Which importance score picks the best cubic operators: MgC at 4.15 Å (triplet), in 6-31G*

MgC, with its nuclei 4.15 Å apart along z. We keep 6 electrons in 26 localized ROHF/6-31G* orbitals of the triplet, and freeze 12 core electrons. Filled in Hartree–Fock: 1 = s(Mg), 2 = s(C). Half filled: 3 = px(C), 4 = py(C). Empty: 5 = px(Mg), 6 = py(Mg), 7 = pz(Mg), 8 = pz(C). Outer (empty, and beyond the valence shells): 9–17 = s, px, py, pz, dxy, dyz, dz², dxz, dx²−y² on Mg; 18–26 = s, px, py, pz, dxy, dyz, dz², dxz, dx²−y² on C.

H is the Hamiltonian in these orbitals, defined by its integrals rounded to doubles, and E₀ is its lowest triplet energy, in this finite basis and not the continuum. Energies are in millihartree, measured from the Hartree–Fock energy, rounded to −237.27225 hartree. Hartree–Fock means the solution that our iterations reach, which need not be the lowest. Bounds are proved, rounding errors included, and other numbers are only computed. The bounds are rounded outwards, and the windows between them come from the printed numbers. A solve can stop short of its optimum, usually by under 0.1 millihartree, so two solves of the same program can differ slightly.

A lower bound L comes from a semidefinite program that writes H − L as a sum of squares, plus terms that vanish at this electron number and spin. The P, Q and G conditions supply the squares O†O in which O is a sum of terms a_p a_q (P), of terms a†_p a†_q (Q), or of terms a†_p a_q and a constant (G). The T2′ condition supplies (C + u)†(C + u) + (C + v)(C + v)†, whose three-body parts cancel. Here C is a sum of cubic terms a†_p a_q a_r, and u and v are sums of single annihilators. We take the state with S_z = S, and use the terms of T2′ that change S_z by ½. The dual program minimizes the energy over one- and two-electron density matrices that give the vanishing terms a zero mean and no allowed square a negative one. No real state need have these relaxed density matrices. A square's mean is a quadratic form in its coefficients, so each condition says that this form's matrix has no negative eigenvalue. To write it, we normal-order the terms with respect to Hartree–Fock, and count distinct products of spin-orbital operators as orthonormal.

An upper bound comes from a trial state, for which we try two or more choices of orbitals and starting point, suggested by a rough solve with T2′, and keep the most promising. Apart from the bound, we compute the state's second-order perturbation correction, from a random sample of its terms if there are too many to sum.

A selected-CI trial state of about 33,000 determinants in natural orbitals gives E₀ ≤ −108.6, and second-order perturbation theory would lower its energy by 0.01. P, Q and G give E₀ ≥ −124.9, so the window between the bounds is 16.3 wide.

The whole T2′ matrix has rows for 26³ = 17576 index triples pqr. It gives E₀ ≥ −109.5, a window of 0.9. We now start from no triples, and add them in batches. In each round every score below proposes the remaining triples that it ranks highest, we solve with each proposal, and we keep the one that gains most. The batches' sizes are drawn at random, first as 2% to 4% of all triples and then as 45% to 90% of those that we have, and rounded to one figure. We stop once we have 97% of the whole matrix's gain, or when the next batch, before rounding, would take us past 70% of its triples. The triples pqr and prq go together, with the larger of their scores. We work out the scores with energies in hartree, and add 10⁻⁷ d_p d_q d_r to break ties. Here d_p is how far the trial state's occupation of p lies from Hartree–Fock's, plus 1 if p is half filled, and Γ_ps,qr = Σ_στ ⟨a†_pσ a†_sτ a_rτ a_qσ⟩ is the two-electron density matrix.
- occupied indices: how many of p, q and r are occupied in Hartree–Fock.
- occupied annihilators: how many of q and r are occupied in Hartree–Fock.
- exchange: the exchange integral (pq|qp) times d_r.
- integrals: the sum of (pq|sr)² over s ≠ r.
- amplitudes: the sum over s of the squared first-order amplitude (pq|sr)/(|f_p − f_q| + |f_s − f_r|), with f the diagonal of the spin-averaged Fock matrix, when q and r are occupied and p and s empty or the reverse.
- discrepancy: the sum over s of the squared difference between the present relaxed Γ_ps,qr and the trial state's.
- weighted eigenvectors: the triple's diagonal element in the whole T2′ matrix at the present relaxed density matrices, times its squared coefficient in the ten lowest eigenvectors, each weighted by the size of its eigenvalue, and averaged over pqr and prq.

In order of the orbitals, d = 0.142, 0.065, 1.007, 1.007, 0.042, 0.042, 0.045, 0.046, 0.004, 0.002, 0.002, 0.002, 0.000, 0.000, 0.000, 0.000, 0.000, 0.007, 0.005, 0.005, 0.001, 0.004, 0.003, 0.002, 0.003, 0.004.

Before trying a change, we find the lowest and the fifth-lowest eigenvalue of the enlarged T2′ matrix at the present relaxed density matrices, in thousandths. A negative eigenvalue is a violation, and any above −0.05 is shown as 0. For each proposal we also give its two highest triples, and its commonest patterns. A pattern such as e†ff says that p is an empty valence orbital and q and r are filled, and h is half filled, and o is outer.

Round 1, with a batch of at most 400 triples.
score | highest triples | patterns | lowest eigenvalue | fifth
occupied indices | (4,4,4) (3,4,4) | h†ho 24%, o†hh 12% | −6.5 | −3.7
occupied annihilators | (4,4,4) (3,4,4) | o†fh 36%, o†hh 18%, o†ff 14% | −4.0 | −2.7
exchange | (24,24,4) (24,24,3) | o†ho 24%, e†ho 10%, o†he 10% | −3.9 | −1.5
integrals | (8,24,8) (24,8,8) | o†oo 17%, o†ho 12% | −18.6 | −2.8
amplitudes | (7,1,1) (6,1,1) | h†oo 23%, f†oo 12%, o†fh 12% | −1.2 | −0.1
discrepancy | (2,8,2) (8,8,2) | f†fe 6.0%, f†eo 6.0%, e†he 6.0% | −29.4 | −8.7
weighted eigenvectors | (8,8,2) (2,1,1) | e†fe 8.5% | −34.7 | −19.2
Gains (here and below, from the unrounded bounds), largest first: weighted eigenvectors 5.4, integrals 4.0, discrepancy 3.8, exchange 1.3, occupied annihilators 0.79, occupied indices 0.47, amplitudes 0.00.
The best proposal makes 400 triples and gives E₀ ≥ −119.5, a window of 10.9.

Round 2, with a batch of at most 200 triples.
score | highest triples | patterns | lowest eigenvalue | fifth
occupied indices | (4,4,4) (3,4,3) | h†ho 21%, o†hh 16%, e†fh 11% | −1.2 | −0.5
occupied annihilators | (4,4,4) (3,4,3) | o†hh 36%, o†fh 28%, e†fh 11% | −1.6 | −0.5
exchange | (24,24,4) (24,24,3) | o†ho 41%, h†ho 11%, o†hh 10% | −2.7 | −0.9
integrals | (24,8,8) (24,24,8) | o†oo 28%, o†ho 20%, o†eo 10% | −1.7 | −0.7
amplitudes | (6,1,1) (4,8,8) | h†oo 30%, o†fh 16%, o†hh 16% | −1.8 | −0.4
discrepancy | (3,4,3) (2,4,2) | o†fe 11%, f†fo 10% | −2.7 | −0.8
weighted eigenvectors | (6,1,1) (8,20,8) | e†eo 13%, e†he 11%, h†ho 10% | −3.7 | −3.2
Gains, largest first: integrals 2.4, exchange 1.9, discrepancy 1.6, weighted eigenvectors 1.0, amplitudes 0.76, occupied annihilators 0.38, occupied indices 0.16.
The best proposal makes 599 triples and gives E₀ ≥ −117.1, a window of 8.5.

Round 3, with a batch of at most 400 triples.
score | highest triples | patterns | lowest eigenvalue | fifth
occupied indices | (4,3,3) (1,4,4) | h†ho 24%, o†hh 15% | −2.0 | −0.4
occupied annihilators | (4,3,3) (1,4,4) | o†fh 35%, o†hh 16%, o†ff 16% | −2.4 | −0.8
exchange | (18,18,4) (18,18,3) | o†ho 32%, e†ho 15%, o†he 15% | −2.5 | −0.7
integrals | (2,26,3) (3,26,2) | o†oo 16%, o†eo 14%, o†ho 12% | −2.6 | −0.6
amplitudes | (6,1,1) (4,8,8) | h†oo 24%, o†fh 17%, h†eo 15% | −2.2 | −0.5
discrepancy | (1,4,1) (1,21,1) | o†fe 9.0% | −2.8 | −2.1
weighted eigenvectors | (6,1,1) (5,6,3) | e†fo 11%, e†eo 11%, f†eo 10% | −3.7 | −3.1
Gains, largest first: discrepancy 2.9, integrals 2.3, amplitudes 2.0, occupied annihilators 1.9, exchange 1.4, weighted eigenvectors 1.2, occupied indices 0.66.
The best proposal makes 999 triples and gives E₀ ≥ −114.3, a window of 5.7.

Round 4, with a batch of at most 700 triples.
score | highest triples | patterns | lowest eigenvalue | fifth
occupied indices | (4,3,3) (1,4,4) | h†fo 19%, f†ho 17%, o†fh 17% | −1.1 | −0.9
occupied annihilators | (4,3,3) (1,4,4) | o†fh 17%, h†ho 15%, e†ho 11% | −1.3 | −1.0
exchange | (18,18,4) (18,18,3) | o†ho 43% | −1.1 | −0.6
integrals | (3,26,2) (8,23,8) | o†oo 19%, o†eo 16%, o†ho 15% | −0.7 | −0.3
amplitudes | (4,8,8) (11,1,1) | h†oo 23%, f†oo 16%, h†eo 16% | −1.0 | −0.8
discrepancy | (6,4,3) (5,4,3) | f†oo 18%, o†fh 12%, h†oo 12% | −1.4 | −1.0
weighted eigenvectors | (11,1,1) (6,5,5) | e†eo 13% | −1.7 | −1.3
Gains, largest first: weighted eigenvectors 3.0, discrepancy 3.0, occupied indices 2.9, occupied annihilators 2.9, exchange 2.5, integrals 2.2, amplitudes 2.2.
The best proposal makes 1698 triples and gives E₀ ≥ −111.2, a window of 2.6.

Round 5, with a batch of at most 1000 triples.
score | highest triples | patterns | lowest eigenvalue | fifth
occupied indices | (2,4,3) (3,8,4) | e†ho 13%, h†eo 12%, h†fo 12% | −1.3 | −0.4
occupied annihilators | (2,4,3) (8,4,3) | e†ho 20%, o†he 16%, h†fo 11% | −1.2 | −0.6
exchange | (18,18,4) (18,18,3) | o†ho 51%, o†eo 11% | −0.6 | −0.3
integrals | (3,26,2) (23,8,8) | o†oo 30%, o†eo 18%, o†ho 12% | −0.2 | −0.2
amplitudes | (16,1,1) (13,1,1) | f†oo 31%, h†oo 27%, h†eo 16% | −0.2 | −0.1
discrepancy | (21,3,2) (2,25,21) | f†oo 20% | −1.2 | −0.4
weighted eigenvectors | (8,5,1) (3,6,1) | e†eo 14% | −1.4 | −0.7
Gains, largest first: integrals 0.80, occupied annihilators 0.76, discrepancy 0.75, exchange 0.74, occupied indices 0.69, weighted eigenvectors 0.60, amplitudes 0.44.
The best proposal makes 2698 triples and gives E₀ ≥ −110.4, a window of 1.8.

Round 6, with a batch of at most 2000 triples.
score | highest triples | patterns | lowest eigenvalue | fifth
occupied indices | (3,8,4) (4,8,3) | o†ho 14%, e†ho 13%, h†eo 13% | −1.2 | −0.7
occupied annihilators | (8,4,3) (7,4,3) | o†ho 28%, e†ho 13%, o†he 12% | −1.1 | −0.7
exchange | (15,15,4) (15,15,3) | o†ho 25%, o†fo 13%, o†eo 10% | −0.8 | −0.4
integrals | (9,16,12) (12,16,9) | o†oo 43%, o†eo 17% | −0.2 | −0.1
amplitudes | (16,1,1) (13,1,1) | f†oo 19%, h†oo 19%, h†eo 12% | −1.2 | −0.6
discrepancy | (1,9,4) (1,9,3) | f†oo 14%, e†oo 13% | −1.2 | −0.5
weighted eigenvectors | (8,5,1) (3,6,1) | e†eo 12%, e†oo 11% | −1.3 | −0.7
Gains, largest first: discrepancy 0.66, occupied annihilators 0.62, occupied indices 0.61, weighted eigenvectors 0.60, amplitudes 0.54, exchange 0.51, integrals 0.39.
The best proposal makes 4698 triples and gives E₀ ≥ −109.8, a window of 1.2.

So 27% of the triples gain 15.1 of the possible 15.4, or 98%.